Casimir bounds for a Heisenberg magnet on a square antiprism

Site i has spin sᵢ and spin vector Sᵢ (ħ = 1). Enclose the lowest eigenvalue E₀ of
  H = 2S₁·S₂ − S₁·S₃ − S₁·S₇ + 2S₁·S₈ + 2S₂·S₃ − S₂·S₄ − S₂·S₈ + 2S₃·S₄ − S₃·S₅ + 2S₄·S₅ − S₄·S₆ + 2S₅·S₆ − S₅·S₇ + 2S₆·S₇ − S₆·S₈ + 2S₇·S₈, with all spins 1/2

Bounds are rounded outwards (lower ones down, upper ones up). Percentages come from the rounded numbers as printed.

Giving each term its own lowest eigenvalue, E₀ ≥ −14. Larger blocks can do better, and the addition of angular momenta solves some of them.

If the spins of two groups of sites add up to p ≥ q, the scalar product of their spin vectors is at least −q(p + 1). Allowing stars (a site with some of its neighbours), write H as the sum of the left sides in
  −S₁·S₃ ≥ −1/4
  −S₁·S₇ ≥ −1/4
  −S₂·S₄ ≥ −1/4
  −S₂·S₈ ≥ −1/4
  −S₃·S₅ ≥ −1/4
  −S₄·S₆ ≥ −1/4
  −S₅·S₇ ≥ −1/4
  −S₆·S₈ ≥ −1/4
  2S₂·(S₁ + S₃) ≥ −2·(1/2)·2 = −2
  2S₄·(S₃ + S₅) ≥ −2
  2S₆·(S₅ + S₇) ≥ −2
  2S₈·(S₁ + S₇) ≥ −2
So E₀ ≥ −10. Allowing fully connected groups gains nothing. Allowing bipartite blocks (two groups with every bond between them) gains nothing.

For an upper bound, take −2a + 2b + c + d, where a = (1,2)(3,4)(5,6)(7,8), b = (1,8)(2,3)(4,5)(6,7), c = (1,2)(3,4)(5,8)(6,7), d = (1,4)(2,5)(3,6)(7,8) are products of singlets (↑↓ − ↓↑)/√2. Between two of them, Sᵢ·Sⱼ is −3/4 or 3/4 times the overlap if their bonds link i to j in an odd or even number of steps, and otherwise 0. So
  ⟨a|H|a⟩ = (3/4)(−2 − 2 − 2 − 2) = −6
  ⟨a|b⟩ = −1/8, ⟨a|H|b⟩ = (−3/32)(−2 − 1 − 1 − 2 − 2 − 1 − 1 − 2 − 1 − 2 − 1 − 2 − 1 − 2 − 1 − 2) = 9/4
  ⟨a|c⟩ = −1/2, ⟨a|H|c⟩ = (−3/8)(−2 − 2 − 2 − 1 − 2 − 1 − 2) = 9/2
  ⟨a|d⟩ = −1/4, ⟨a|H|d⟩ = (−3/16)(−2 − 1 − 2 − 1 − 2 − 1 − 2 − 1 − 2 − 2) = 3
  ⟨b|H|b⟩ = (3/4)(−2 − 2 − 2 − 2) = −6
  ⟨b|c⟩ = 1/4, ⟨b|H|c⟩ = (3/16)(−2 − 1 − 2 − 2 − 1 − 1 − 2 − 1 − 2 − 2) = −3
  ⟨b|d⟩ = 1/8, ⟨b|H|d⟩ = (3/32)(−2 − 1 − 1 − 2 − 2 − 1 − 1 − 2 − 1 − 2 − 1 − 2 − 1 − 2 − 1 − 2) = −9/4
  ⟨c|H|c⟩ = (3/4)(−2 − 2 − 2) = −9/2
  ⟨c|d⟩ = 1/8, ⟨c|H|d⟩ = (3/32)(−2 − 1 − 1 − 2 − 2 − 1 − 1 − 2 − 1 − 2 − 1 − 2 − 1 − 2 − 1 − 2) = −9/4
  ⟨d|H|d⟩ = (3/4)(−2) = −3/2
and ⟨H⟩ = [4·(−6) − 8·(9/4) − 4·(9/2) − 4·3 + 4·(−6) + 4·(−3) + 4·(−9/4) − 9/2 + 2·(−9/4) − 3/2]/[4 − 8·(−1/8) − 4·(−1/2) − 4·(−1/4) + 4 + 4·(1/4) + 4·(1/8) + 1 + 2·(1/8) + 1] = −170/21 ≤ −8.0952.

Hence −10 ≤ E₀ ≤ −8.0952, a gap of 24% of the trial energy's depth below the spectrum's mean (at 0). Numerically (uncertified) E₀ ≈ −8.9707, so the lower bound has 54% of the slack.